Handy–Bessis bounds for the well 2x⁴ − x³ + 2x

A particle on the whole line has H = p² + V, with V = 2x⁴ − x³ + 2x and ħ = 2m = 1. Bound the lowest level, E₀.

Bounds, including derived ones, are rounded outwards (lower ones down, upper ones up). Widths come from the printed numbers.

The lowest state has no node, so μₜ = ∫xᵗψ dx are the moments of a positive measure. For a test function h, (H − E)h = R with
  R = −h″ + (2x⁴ − x³ + 2x − E)h.
At E = E₀, ∫Rψ dx = 0. Taking h = xᵗ gives
  2μₜ₊₄ − μₜ₊₃ + 2μₜ₊₁ − Eμₜ − t(t − 1)μₜ₋₂ = 0
With μ₀ = 1, in terms of E, μ₁, μ₂ and μ₃,
  μ₄ = 0.5E − μ₁ + 0.5μ₃
  μ₅ = 0.25E − 0.5μ₁ + 0.5Eμ₁ − μ₂ + 0.25μ₃
  μ₆ = 1 + 0.125E − 0.25μ₁ + 0.25Eμ₁ − 0.5μ₂ + 0.5Eμ₂ − 0.875μ₃
  μ₇ = (8 − 7E + 62μ₁ + 2Eμ₁ − 4μ₂ + 4Eμ₂ − 15μ₃ + 8Eμ₃)/16

Their Hankel matrix must be positive. For instance,
  μ₂μ₄ − μ₃² = 0.5Eμ₂ − μ₁μ₂ + 0.5μ₂μ₃ − μ₃² ≥ 0
Where that fails, some h has R > 0, which the integral above forbids at E₀. At E = 0,
  h = x⁴ + x³ − 6x² − 2x + 15
  h″ = 12x² + 6x − 12
  R = 2x⁸ + x⁷ − 13x⁶ + 4x⁵ + 34x⁴ − 27x³ − 16x² + 24x + 12
R is positive, with minimum 1.0 at x ≈ −0.551. As h > 0 too, the local energy E + R/h exceeds E, and E₀ > 0 (Barta).
At E = 2,
  h = x⁶ + x⁵ − 10x⁴ − 6x³ + 40x² + 8x − 50
  h″ = 30x⁴ + 20x³ − 120x² − 36x + 80
  R = 2x¹⁰ + x⁹ − 21x⁸ + 86x⁶ − 46x⁵ − 130x⁴ + 122x³ + 56x² − 80x + 20
R is positive, with minimum 0.92 at x ≈ 0.475. Here h changes sign at x ≈ −1.46 and 1.50. Kept only where h < 0, so that hR < 0, the test function is a trial state of energy below E, so E₀ < 2.
The table has the best bounds found as more moments are used, each with an exactly checked h. Diagonalization guides the search for E. The interval's width is relative to the first excitation energy, E₁ − E₀ ≈ 3.66.

moments up to | matrix size | E₀ | width | seconds
x⁴ | 3 | ≥ −0.8 | — | 0.02
x⁶ | 4 | ≥ −0.8 | — | 0.02
x⁸ | 5 | ≥ 0.4 | — | 0.03
x¹⁰ | 6 | [0.79, 1.9] | 0.30 | 0.04
x¹² | 7 | [0.88, 1.40] | 0.14 | 0.05
x¹⁴ | 8 | [1.14, 1.38] | 0.066 | 0.05
x¹⁶ | 9 | [1.14, 1.230] | 0.025 | 0.06
x²⁰ | 11 | [1.1993, 1.211] | 0.0032 | 0.09
x²⁴ | 13 | [1.20312, 1.2048] | 4.6×10⁻⁴ | 0.1
x²⁸ | 15 | [1.20344, 1.20364] | 5.5×10⁻⁵ | 0.2
x³² | 17 | [1.203533, 1.203561] | 7.7×10⁻⁶ | 0.2
x⁴⁰ | 21 | [1.20355346, 1.20355387] | 1.1×10⁻⁷ | 0.4

Any positive factor may multiply both the measure and the test function, which changes the recursion. With moments up to x¹⁴, and factors scaled to the diagonalized state's size:

factor | E₀ | width
exp(−0.3x²) | [1.175, 1.250] | 0.020
exp(−x²) | [1.1986, 1.2086] | 0.0027
exp(−2x²) | [1.1985, 1.2054] | 0.0019

With the factor exp(−2x²),
  R = −h″ + 8xh′ + (2x⁴ − x³ − 16x² + 2x + 4 − E)h
  2μₜ₊₄ − μₜ₊₃ − 16μₜ₊₂ + 2μₜ₊₁ + [4(2t + 1) − E]μₜ − t(t − 1)μₜ₋₂ = 0
At E = 1.15,
  h = x⁶ − 0.5x⁵ + 2.5x⁴ − 1.5x³ + 4.7x² − 1.4x + 3.32
  h′ = 6x⁵ − 2.5x⁴ + 10x³ − 4.5x² + 9.4x − 1.4
  h″ = 30x⁴ − 10x³ + 30x² − 9x + 9.4
  R = 2x¹⁰ − 2x⁹ − 10.5x⁸ + 4.5x⁷ + 20.75x⁶ + 0.075x⁵ − 13.035x⁴ − 1.795x³ + 2.675x² + 0.45x + 0.062
R is positive, with minimum 0.043 at x ≈ −0.0827. Also h > 0, so E₀ > 1.15.
At E = 1.26,
  h = x⁸ − 5x⁶ + 4x⁵ − 14x⁴ + 9x³ − 27x² + 8.8x − 19.5
  h′ = 8x⁷ − 30x⁵ + 20x⁴ − 56x³ + 27x² − 54x + 8.8
  h″ = 56x⁶ − 150x⁴ + 80x³ − 168x² + 54x − 54
  R = 2x¹² − x¹¹ − 26x¹⁰ + 15x⁹ + 114.74x⁸ − 42x⁷ − 140.7x⁶ + 43.56x⁵ + 65.84x⁴ − 14.64x³ − 8.38x² + 1.512x + 0.57
R is positive, with minimum 0.079 at x ≈ −0.264. Here h changes sign at x ≈ −2.95 and 2.42, so E₀ < 1.26.

moments up to | E₀ with this factor | width | seconds
x⁴ | ≥ −33.0 | — | 0.02
x⁶ | [−13.3, 4.3] | 4.8 | 0.03
x⁸ | [−1.6, 2.2] | 1.0 | 0.04
x¹⁰ | [1.168, 1.45] | 0.077 | 0.03
x¹² | [1.194, 1.241] | 0.013 | 0.03
x¹⁴ | [1.1985, 1.2054] | 0.0019 | 0.06
x¹⁶ | [1.2022, 1.20383] | 4.5×10⁻⁴ | 0.07
x²⁰ | [1.203545, 1.203597] | 1.4×10⁻⁵ | 0.09
x²⁴ | [1.2035520, 1.20355388] | 5.1×10⁻⁷ | 0.1
x²⁸ | [1.20355355, 1.20355363] | 2.2×10⁻⁸ | 0.2

Perturbation theory about the oscillator 4x², whose lowest state is exp(−x²), multiplies that state by 1 + h₁ + h₂ + …, with
  h₁ = (−18x + 15x² + 4x³ − 6x⁴)/48
  h₂ = (−1440x + 1665x² − 1860x³ + 45x⁴ + 1392x⁵ − 580x⁶ − 240x⁷ + 180x⁸)/23040
Its partial sums, of the terms as rounded, compare with the best bounds on E₀ as follows.

order | energy term | sum | (sum − nearer bound)/(E₁ − E₀)
0 and 1 | 1.375 | 1.37500 | 0.047
2 | −37/256 ≈ −0.14453 | 1.23047 | 0.0074
3 | −3/128 ≈ −0.02344 | 1.20703 | 9.5×10⁻⁴
4 | −295/32768 ≈ −0.00900 | 1.19803 | −0.0015
5 | 1817/131072 ≈ 0.01386 | 1.21189 | 0.0023
6 | ≈ −0.03090 | 1.18099 | −0.0062

Let E* be the lowest level for V = 2x⁴ − x³ + x. With test functions exp(−2x²) h,
  R = −h″ + 8xh′ + (2x⁴ − x³ − 16x² + x + 4 − E)h
  2μₜ₊₄ − μₜ₊₃ − 16μₜ₊₂ + μₜ₊₁ + [4(2t + 1) − E]μₜ − t(t − 1)μₜ₋₂ = 0
  μ₄ = −2 + 0.5E − 0.5μ₁ + 8μ₂ + 0.5μ₃
  μ₅ = −1 + 0.25E − 6.25μ₁ + 0.5Eμ₁ + 3.5μ₂ + 8.25μ₃
  μ₆ = −15.5 + 4.125E − 7.125μ₁ + 0.25Eμ₁ + 55.75μ₂ + 0.5Eμ₂ + 7.625μ₃
At E = 1,
  h = x⁶ + x⁴ − 0.2x³ + 2.5x² − 0.3x + 1.7
  h′ = 6x⁵ + 4x³ − 0.6x² + 5x − 0.3
  h″ = 30x⁴ + 12x² − 1.2x + 5
  R = 2x¹⁰ − x⁹ − 14x⁸ − 0.4x⁷ + 40.2x⁶ + 1.1x⁵ − 31.5x⁴ + 0.2x³ + 8x² − 0.4x + 0.1
R is positive, with minimum 0.095 at x ≈ 0.0251. Also h > 0, so E* > 1.
At E = 1.6,
  h = x⁶ − 6x⁴ + x³ − 10x² + 1.4x − 8.2
  h′ = 6x⁵ − 24x³ + 3x² − 20x + 1.4
  h″ = 30x⁴ − 72x² + 6x − 20
  R = 2x¹⁰ − x⁹ − 28x⁸ + 9x⁷ + 125.4x⁶ − 9.2x⁵ − 93.2x⁴ + 2.2x³ + 20.6x² + 0.36x + 0.32
R is positive, with minimum 0.32 at x ≈ −0.00876. Here h changes sign at x ≈ −2.80 and 2.67, so E* < 1.6.
Moments up to x²⁸ put E* in [1.32403039, 1.32403046], and E* − E₀ in [0.12047676, 0.12047691].